Random isotopes in a harmonic pyrochlore lattice: the zero-point energy

Atoms of mass 1 on the infinite pyrochlore lattice (corner-sharing tetrahedra) have one displacement x each. A site has 6 neighbours. A bond costs ½K(x_i − x_j)², with K = 1. Independently, with probability 1/2, each atom has its mass multiplied by 3.
Bound the quantum ground-state energy per atom, e, with ħ = 1.

Bounds and ranges, including those in percent, are rounded outwards (lower ends down, upper ends up). Gaps and other percentages come from the printed bounds.

Let ξ = 1 or 1/3 be the factor on an atom's inverse mass, so that ξ_k = ⟨ξᵏ⟩ = 2/3, 5/9, 14/27, 41/81, 122/243. With D the force-constant matrix in mass-weighted coordinates, e = ½ tr √D per atom. This is 1.18798 to 1.18802 if every ξ = 1, and 0.68588 to 0.68590 if every ξ = 1/3. It is jointly concave in the ξ's and, as a trace norm, jointly convex in their square roots. By Jensen's inequality, the uniform crystal with ξ = 2/3 gives e ≤ 0.9701, and that with ξ = 0.622 ≤ ⟨√ξ⟩² gives e ≥ 0.9369. The latter is also the energy of two pure domains, up to rounding.

At most μ₀ = 1 mode per atom can have ω > 0. The moments μ_k = tr Dᵏ per atom are sums over closed walks on the atoms. Staying has the weight 6/m, and stepping along a bond −K/m. Using one atom j times brings a factor ξ_j:
μ₁ = 6ξ₁ = 4
μ₂ = 36ξ₂ + 6ξ₁² = 68/3
μ₃ = 216ξ₃ + 108ξ₁ξ₂ − 12ξ₁³ = 1336/9
μ₄ = 1296ξ₄ + 864ξ₁ξ₃ + 438ξ₂² − 228ξ₁²ξ₂ + 12ξ₁⁴ = 27970/27
μ₅ = 7776ξ₅ + 6480ξ₁ξ₄ + 6660ξ₂ξ₃ − 1260ξ₁²ξ₃ − 1320ξ₁ξ₂² + 120ξ₁³ξ₂ = 201608/27

Now 2e sums ω over the modes, and μ_k sums ω²ᵏ. By Hölder's inequality, e ≤ ½√(μ₀μ₁) ≤ 1.0000 and e ≥ ½√(μ₁³/μ₂) ≥ 0.8401. Polynomials that are nonnegative for ω ≥ 0 and have no odd power beyond ω, summed over the modes, do better:
(ω − 1.5)²(ω − 2.5)²(ω² + 8ω + 19.75) = ω⁶ − 20.75ω⁴ + 238.1875ω² − 480ω + 277.734375 ≥ 0, so 960e ≤ 277.734375μ₀ + 238.1875μ₁ − 20.75μ₂ + μ₃, or e ≤ 0.9465.
ω(ω − 2)²(ω − 2.5)²(404ω³ + 3636ω² + 11821ω + 14580) = 404ω⁸ − 8682ω⁶ + 72845.25ω⁴ − 360575ω² + 364500ω ≥ 0, so 729000e ≥ 360575μ₁ − 72845.25μ₂ + 8682μ₃ − 404μ₄, or e ≥ 0.9072.

Such polynomials with n double roots need the moments up to μ_2n, and the best roots are Gauss nodes. The moments are exact, from an expansion in the fluctuations of ξ with the listed number of terms.
n | μ_2n/μ_(2n−1) | terms | e ≥ | e ≤ | gap/upper bound | seconds from n − 1 to n
2 | 6.98 | 184 | 0.9168 | 0.9451 | 3.0% | 0.001
3 | 7.35 | 1510 | 0.9306 | 0.9403 | 1.0% | 0.006
4 | 7.52 | 11770 | 0.9351 | 0.9389 | 0.40% | 0.02
5 | 7.62 | 89972 | 0.93685 | 0.93855 | 0.18% | 0.2
6 | 7.69 | 679582 | 0.93741 | 0.93838 | 0.10% | 1
In all, 0.93741 ≤ e ≤ 0.93838.

The random mixture lies 0.04% to 0.16% above two pure domains, so zero-point motion strictly favours demixing. At other probabilities, with n = 5 or the domains for the lower bound:
probability | μ₁ | μ₂ | e ≥ | e ≤ | excess over domains
0.1 | 5.6 | 2852/75 | 1.13777 (domains) | 1.13844 | at most 0.059%
0.25 | 5 | 193/6 | 1.06246 | 1.06369 | at most 0.12%
0.75 | 3 | 13.5 | 0.81140 (domains) | 0.81274 | at most 0.17%
0.9 | 2.4 | 8.16 | 0.73609 (domains) | 0.73688 | at most 0.11%